Two spinless fermions in a tilted box with a barrier, in one dimension

Two spinless fermions (ħ = m = 1) move in the continuum between hard walls at x = ±8, in the potential v(x) = 0.2x + χ[0, 1], where χ is 1 on its interval and 0 elsewhere. They have the softened dipolar repulsion w(r) = 0.5/(r² + 0.5625)^(3/2). E is the lowest level, and E′ the second level.

Bounds, including those on one-particle levels and Onsager's cost, are rounded outwards (lower ones down, upper ones up). Tabulated gaps come from the printed numbers.

The lowest one-particle levels are:
orbital | free wavenumber | energy to first order in v | certified at least
1 | (1/16)π | 0.0193 + 0.1234 | −0.9654
2 | (1/8)π | 0.0771 + 0.0062 | −0.4898
3 | (3/16)π | 0.1735 + 0.1115 | −0.0839
4 | (1/4)π | 0.3084 + 0.0227 | 0.3537
Dropping w gives E ≥ −0.9654 − 0.4898 = −1.4552.

Onsager: w is positive definite, so the two particles with countercharges 0.5 and 0.4 at −6.5 and −3.75 have energy ≥ 0, self-terms included. In place of their repulsion, v gains 0.5w(|x + 6.5|) + 0.4w(|x + 3.75|), at a cost of ½(2 + 0.5² + 0.4²)w(0) + 0.2w(2.75) ≤ 1.433. The new levels give E ≥ −0.659 − 0.230 − 1.433 = −2.322, worse than dropping w.

A preliminary trial state gives E ≤ −1.39. Bazley's inequality w ≥ P[P(w + c)⁻¹P]⁻¹P − c holds for any projection P and shift c > 0. If P keeps the orbital products with energy under the cutoff −1.39 + c, all others stay at or above −1.39, and a finite matrix gives the bound. For the orbitals (1,2) alone, ⟨w⟩ ≈ 0.208 − 0.137 ≈ 0.071 would become 1/2.841 − 0.3 ≈ 0.052 at c = 0.3. The cutoff −1.09 keeps one state and gives −1.404. The best trial state's main configurations in the first eight orbitals have these uncertified weights.
orbitals | energy | in that matrix's lowest state | in the best trial state
(1,2) | −0.9654 − 0.4898 = −1.4552 | 1.0000 | 0.9893
(1,3) | −0.9654 − 0.0839 = −1.0493 | left out | 0.0078
(2,3) | −0.4898 − 0.0839 = −0.5737 | left out | 0.0014
(2,4) | −0.4898 + 0.3537 = −0.1361 | left out | 0.0007
all others | – | under 0.0005 | 0.0008

Rayleigh–Ritz gives upper bounds, and gaps are relative to w's effect, 0.0634.
c | cutoff | states | lower | upper | gap | time
0.3 | −1.09 | 1 | −1.404 | −1.383 | 33% | 40 ms
1 | −0.39 | 4 | −1.3951 | −1.3888 | 9.9% | 40 ms
2 | 0.61 | 13 | −1.3929 | −1.3905 | 3.8% | 40 ms
5 | 3.61 | 60 | −1.39196 | −1.39153 | 0.68% | 60 ms
10 | 8.61 | 157 | −1.391822 | −1.391753 | 0.11% | 90 ms
30 | 28.61 | 548 | −1.3918027 | −1.3917998 | 0.0046% | 0.49 s
So −1.3918027 ≤ E ≤ −1.3917998. Even without w, the enclosures of the orbital energies would leave a gap of 9.6×10⁻⁷. The trial state has ⟨w⟩ ≈ 0.0561 and largest natural occupations 0.999, 0.999, 0.001, 0.001.

The same method encloses the other states.
state | bound without w | main orbitals and weight | lower | upper | minus E
second level | −1.0493 | (1,3), 98% | −0.9898415 | −0.9898354 | [0.4019583, 0.4019673]
third level | −0.6117 | (1,4), 97% | −0.544501 | −0.544483 | [0.8472988, 0.8473197]

Other repulsions give:
w | E | E′ − E
0.05/(r² + 0.5625)^(3/2) | [−1.44804, −1.44803] | [0.40528, 0.40530]
0.125/(r² + 0.5625)^(3/2) | [−1.43779, −1.43778] | [0.40443, 0.40446]
0.25/(r² + 0.5625)^(3/2) | [−1.42154, −1.42153] | [0.40331, 0.40334]
0.75/(r² + 0.5625)^(3/2) | [−1.36527, −1.36526] | [0.40154, 0.40157]